Two-electron density-matrix bounds for isocyanoallene (C₄H₃N) with C4–N at 2.3 Å, (6e, 6o)

The model geometry is Cs, with these bond lengths in Å: C1–C2 1.29; C2–C3 1.30; C3–N 1.36; C4–N 1.17; C1–H1, C1–H2 1.08; C3–H3 1.09. Angles: C1–C2–C3 180°, C3–N–C4 180°, N–C3–C2 123°, H3–C3–C2 123°, H1–C1–C2 122°. Dihedrals: N–C3–C1–H1 −90°, H3–C3–C1–H1 90°. From there C4–N is set to 2.3 Å, the pieces moving rigidly. H is the Coulomb Hamiltonian of 6 electrons in the 6 natural orbitals of a ¹A′ CASSCF/6-31G solution, with 14 inner orbitals (11 a′, 3 a″) kept full. This finite model is defined by its integrals in double precision, and its lower bounds say nothing about the continuum.

Orbitals (Cs labels; main atomic weights):
1 (a′): C4 2s
2 (a′): σ(C4–N); N 2p 40%, C4 2p 30%, N 2s 22%
3 (a′): π(C4–N); C4 2p 58%, N 2p 41%
4 (a′): π*(C4–N); N 2p 55%, C4 2p 42%
5 (a′): σ*(C4–N); C4 2p 69%, N 2p 16%
6 (a″): C4 2p

The determinant Φ with occupations |222000⟩ lies at −206.9785 hartree. E is H's lowest singlet eigenvalue, in millihartree (mEh) from there, and −E will be called the correlation energy. How closely does each positivity condition bound E, and what does it forbid?

Energy bounds are rounded outwards (lower ones down, upper ones up). The gaps and percentages that follow come from the printed numbers, and are rounded down where marked ≥.

⟨H⟩ is linear in the one- and two-electron density matrices (the moments), so its minimum under conditions that every state obeys is a lower bound, here certified in interval arithmetic. The minimizing moments are called the optimum. With annihilators a, occupations n = a†a and their total N, ⟨B†B⟩ ≥ 0 for any linear combination B of monomials aa (D), a†a† (Q) or a†a (G). For aaa (T1) or a†aa (T2), the three-electron terms cancel in ⟨B†B + BB†⟩ ≥ 0. The moments are spin-invariant, and obey the sum rules ⟨X(N − 6)⟩ = ⟨XS_z⟩ = 0 for X = 1 or a†a. So the 6 electrons form 6 singlet and 9 triplet pairs, as do the 6 holes. The 237 distinct moments fill blocks of these sizes.
operators | A′ | A″
D, Q, spin 0 | 16 | 5
D, Q, spin 1 | 10 | 5
G, spin 0 | 26 | 10
G, spin 1 | 26 | 10
T1, spin 1/2 | 45 | 25
T1, spin 3/2 | 10 | 10
T2, spin 1/2 | 140 | 76
T2, spin 3/2 | 55 | 35

H couples Φ by V = 206 mEh to a function with occupations |220200⟩ that lies Δ = 151 above it, so those two alone reach about Δ/2 − √(V² + Δ²/4) = −144. Full CI (100 ¹A′ functions) gives a state Ψ with the leading weights |222000⟩ 0.631, |220200⟩ 0.216, |211110⟩ 0.062, |202020⟩ 0.028, |200220⟩ 0.026, |022002⟩ 0.012 and occupations 1.950, 1.810, 1.424, 0.575, 0.194, 0.046. Another singlet lies only about 24 mEh higher, so an optimum may resemble a mixture of states more than Ψ. Ψ proves E ≤ −233.56 and is numerically exact, so a lower bound's gap to that is its own slack. Among cheaper upper bounds, CISD (34 functions) gives −197, CISDT (66 functions) gives −204 and CISDTQ (93 functions) gives −232.46.

In the ladder, Pauli caps each spin orbital at one electron. An eigenvalue is the least value of a condition's mean square over B with coefficients of norm 1, and the last column has those below −10⁻⁵ of the next two conditions, at each optimum.
conditions | E ≥ | gap | gap over −E | seconds | eigenvalues
D | −2766 | 2532.44 | 1084% | 0.03 | Q −2.0, G −6.0
D+Pauli | −2254 | 2020.44 | 865% | 0.03 | Q −1.0, G −4.0
DQ | −919 | 685.44 | 293% | 0.05 | G −1.8, T1 −0.50
DG | −294.6 | 61.04 | 26% | 0.05 | Q −0.12, T1 −0.12
DQG | −256.2 | 22.64 | 9.7% | 0.07 | T1 −0.055, T2 −0.061
DQG+T1 | −241.88 | 8.32 | 3.6% | 0.1 | T2 −0.018
DQG+T2 | −235.98 | 2.42 | 1.0% | 0.6 | T1 −0.0038
DQG+T1+T2 | −235.64 | 2.08 | 0.89% | 0.6 | –

D alone lets orbital 1 [C4 2s] hold 2.68 electrons, and Pauli closes 20% of the D gap.

The D+Pauli optimum violates Q, for example on orbital 1 [C4 2s]. For B = a†₁↑a†₁↓, B†B = (1−n₁↑)(1−n₁↓) = 1 − n₁↑ − n₁↓ + n₁↑n₁↓ has the mean 0.023 in Ψ, but −0.523 in that optimum. In all, Q closes 66% of the D+Pauli gap. Imposing this inequality alone gives E ≥ −2167, or 6.5% of the gain from Q.

The DQ optimum violates G, for example on orbitals 3 [π(C4–N)], 4 [π*(C4–N)] and 6 [C4 2p]. Take B₁ = a†₃↑a₆↓ and B₂ = a†₄↑a₆↓.
rounded mean of | Ψ | DQ
B₁†B₁ = (1−n₃↑)n₆↓ = n₆↓ − n₃↑n₆↓ | 0.007 | −0.005
B₂†B₂ = (1−n₄↑)n₆↓ = n₆↓ − n₄↑n₆↓ | 0.016 | −0.103
B₁†B₂ = −n₆↓a†₄↑a₃↑ | 0.000 | 0.551
The last column's −0.103 for B₂ is already impossible, and the cross term makes it worse. For B = B₁ − B₂, ⟨B†B⟩ = −0.005 − 0.103 − 2×0.551 = −1.210, against 0.023 in Ψ. In all, G closes 97% of the DQ gap. Imposing this 2×2 block alone gives E ≥ −913, or 0.9% of the gain from G. All of G on these 3 orbitals gives E ≥ −899, or 3.0% of that gain.

The DG optimum violates Q, for example on orbitals 1 [C4 2s], 3 [π(C4–N)] and 4 [π*(C4–N)]. Take B₁ = a†₃↑a†₄↓ and B₂ = a†₁↑a†₁↓.
rounded mean of | Ψ | DG
B₁†B₁ = (1−n₃↑)(1−n₄↓) = 1 − n₃↑ − n₄↓ + n₃↑n₄↓ | 0.019 | 0.055
B₂†B₂ = (1−n₁↑)(1−n₁↓) = 1 − n₁↑ − n₁↓ + n₁↑n₁↓ | 0.023 | 0.055
B₁†B₂ = a₄↓a₃↑a†₁↑a†₁↓ = a†₁↑a†₁↓a₄↓a₃↑ | 0.000 | −0.074
In the last column the cross term's size exceeds the Cauchy–Schwarz limit √(0.055×0.055) = 0.055. For B = B₁ + B₂, ⟨B†B⟩ = 0.055 + 0.055 − 2×0.074 = −0.038, against 0.042 in Ψ. In all, Q closes 63% of the DG gap. Imposing this 2×2 block alone gains next to nothing. All of Q on these 3 orbitals gives E ≥ −292.9, or 4.4% of the gain from Q.

The DQG optimum violates T1, for example on orbitals 2 [σ(C4–N)], 4 [π*(C4–N)] and 5 [σ*(C4–N)]. Take B₁ = a₅↑a₄↓a₂↑ and B₂ = a₅↑a₄↑a₂↓ (braces are anticommutators).
rounded mean of | Ψ | DQG
{B₁†, B₁} = n₂↑n₄↓n₅↑ + (1−n₂↑)(1−n₄↓)(1−n₅↑) = 1 − n₂↑ − n₄↓ − n₅↑ + n₂↑n₄↓ + n₂↑n₅↑ + n₄↓n₅↑ | 0.035 | 0.010
{B₂†, B₂} = n₂↓n₄↑n₅↑ + (1−n₂↓)(1−n₄↑)(1−n₅↑) | 0.004 | −0.005
{B₁†, B₂} = [n₅↑ + (1−n₅↑)]a†₂↑a†₄↓a₄↑a₂↓ = a†₂↑a†₄↓a₄↑a₂↓ | −0.001 | 0.020
The last column's −0.005 for B₂ is already impossible, and the cross term makes it worse. For B = B₁ − B₂, ⟨B†B + BB†⟩ = 0.010 − 0.005 − 2×0.020 = −0.035, against 0.041 in Ψ. In all, T1 closes 63% of the DQG gap. Imposing this 2×2 block alone gives E ≥ −255.8, or 2.8% of the gain from T1. All of T1 on these 3 orbitals gives E ≥ −255.5, or 4.9% of that gain.

The DQG optimum violates T2, for example on orbitals 1 [C4 2s], 3 [π(C4–N)] and 4 [π*(C4–N)]. Take B₁ = a†₁↓a₃↑a₁↑ and B₂ = a†₁↓a₄↑a₁↑.
rounded mean of | Ψ | DQG
{B₁†, B₁} = n₁↑(1−n₁↓)n₃↑ + (1−n₁↑)n₁↓(1−n₃↑) = n₁↓ − n₁↑n₁↓ + n₁↑n₃↑ − n₁↓n₃↑ | 0.002 | 0.002
{B₂†, B₂} = n₁↑(1−n₁↓)n₄↑ + (1−n₁↑)n₁↓(1−n₄↑) | 0.002 | −0.004
{B₁†, B₂} = [n₁↑(1−n₁↓) − (1−n₁↑)n₁↓]a†₃↑a₄↑ = (n₁↑ − n₁↓)a†₃↑a₄↑ | 0.000 | 0.015
The last column's −0.004 for B₂ is already impossible, and the cross term makes it worse. For B = B₁ − B₂, ⟨B†B + BB†⟩ = 0.002 − 0.004 − 2×0.015 = −0.032, against 0.004 in Ψ. In all, T2 closes 89% of the DQG gap. Imposing this 2×2 block alone gives E ≥ −253.9, or 11% of the gain from T2. All of T2 on these 3 orbitals gives E ≥ −253.9, or 11% of that gain.

The DQG+T1 optimum violates T2, for example on orbitals 1 [C4 2s], 2 [σ(C4–N)] and 5 [σ*(C4–N)]. Take B₁ = a†₁↓a₂↓a₁↑ and B₂ = a†₁↓a₅↓a₁↑.
rounded mean of | Ψ | DQG+T1
{B₁†, B₁} = n₁↑(1−n₁↓)n₂↓ + (1−n₁↑)n₁↓(1−n₂↓) = n₁↓ − n₁↑n₁↓ + n₁↑n₂↓ − n₁↓n₂↓ | 0.0037 | 0.0032
{B₂†, B₂} = n₁↑(1−n₁↓)n₅↓ + (1−n₁↑)n₁↓(1−n₅↓) | 0.0021 | −0.0003
{B₁†, B₂} = [n₁↑(1−n₁↓) − (1−n₁↑)n₁↓]a†₂↓a₅↓ = (n₁↑ − n₁↓)a†₂↓a₅↓ | 0.0001 | 0.0030
The last column's −0.0003 for B₂ is already impossible, and the cross term makes it worse. For B = B₁ − B₂, ⟨B†B + BB†⟩ = 0.0032 − 0.0003 − 2×0.0030 = −0.0031, against 0.0056 in Ψ. In all, T2 closes 75% of the DQG+T1 gap. Imposing this 2×2 block alone gives E ≥ −241.78, or 1.6% of the gain from T2. All of T2 on these 3 orbitals gives E ≥ −241.04, or 13% of that gain.

The optima's moments, here and above, are uncertified. In this selection, n with no arrow counts both spins, and S is an orbital's spin.
rounded mean of | Ψ | DQG+T1+T2 | DQG+T1 | DQG | DQ
n₁ | 1.950 | 1.949 | 1.938 | 1.916 | 1.001
n₂ | 1.810 | 1.796 | 1.796 | 1.794 | 1.000
n₃ | 1.424 | 1.450 | 1.435 | 1.428 | 1.000
n₄ | 0.575 | 0.544 | 0.529 | 0.524 | 1.000
n₅ | 0.194 | 0.207 | 0.216 | 0.211 | 1.000
n₆ | 0.046 | 0.055 | 0.087 | 0.127 | 1.000
a†₄↑a†₄↓a₃↓a₃↑ | −0.405 | −0.392 | −0.381 | −0.332 | 0.049
a†₅↑a†₅↓a₂↓a₂↑ | −0.213 | −0.211 | −0.217 | −0.227 | 0.089
a†₆↑a†₆↓a₁↓a₁↑ | −0.138 | −0.136 | −0.138 | −0.154 | −0.363
S₄·S₅ | −0.048 | −0.050 | −0.052 | −0.049 | 0.168
S₂·S₃ | −0.047 | −0.049 | −0.051 | −0.048 | −0.168

So −235.64 ≤ E ≤ −233.56. CISD provably holds at least 197/256.2 ≥ 76.8% of the correlation energy by DQG, and 197/235.64 ≥ 83.6% by DQG+T1+T2.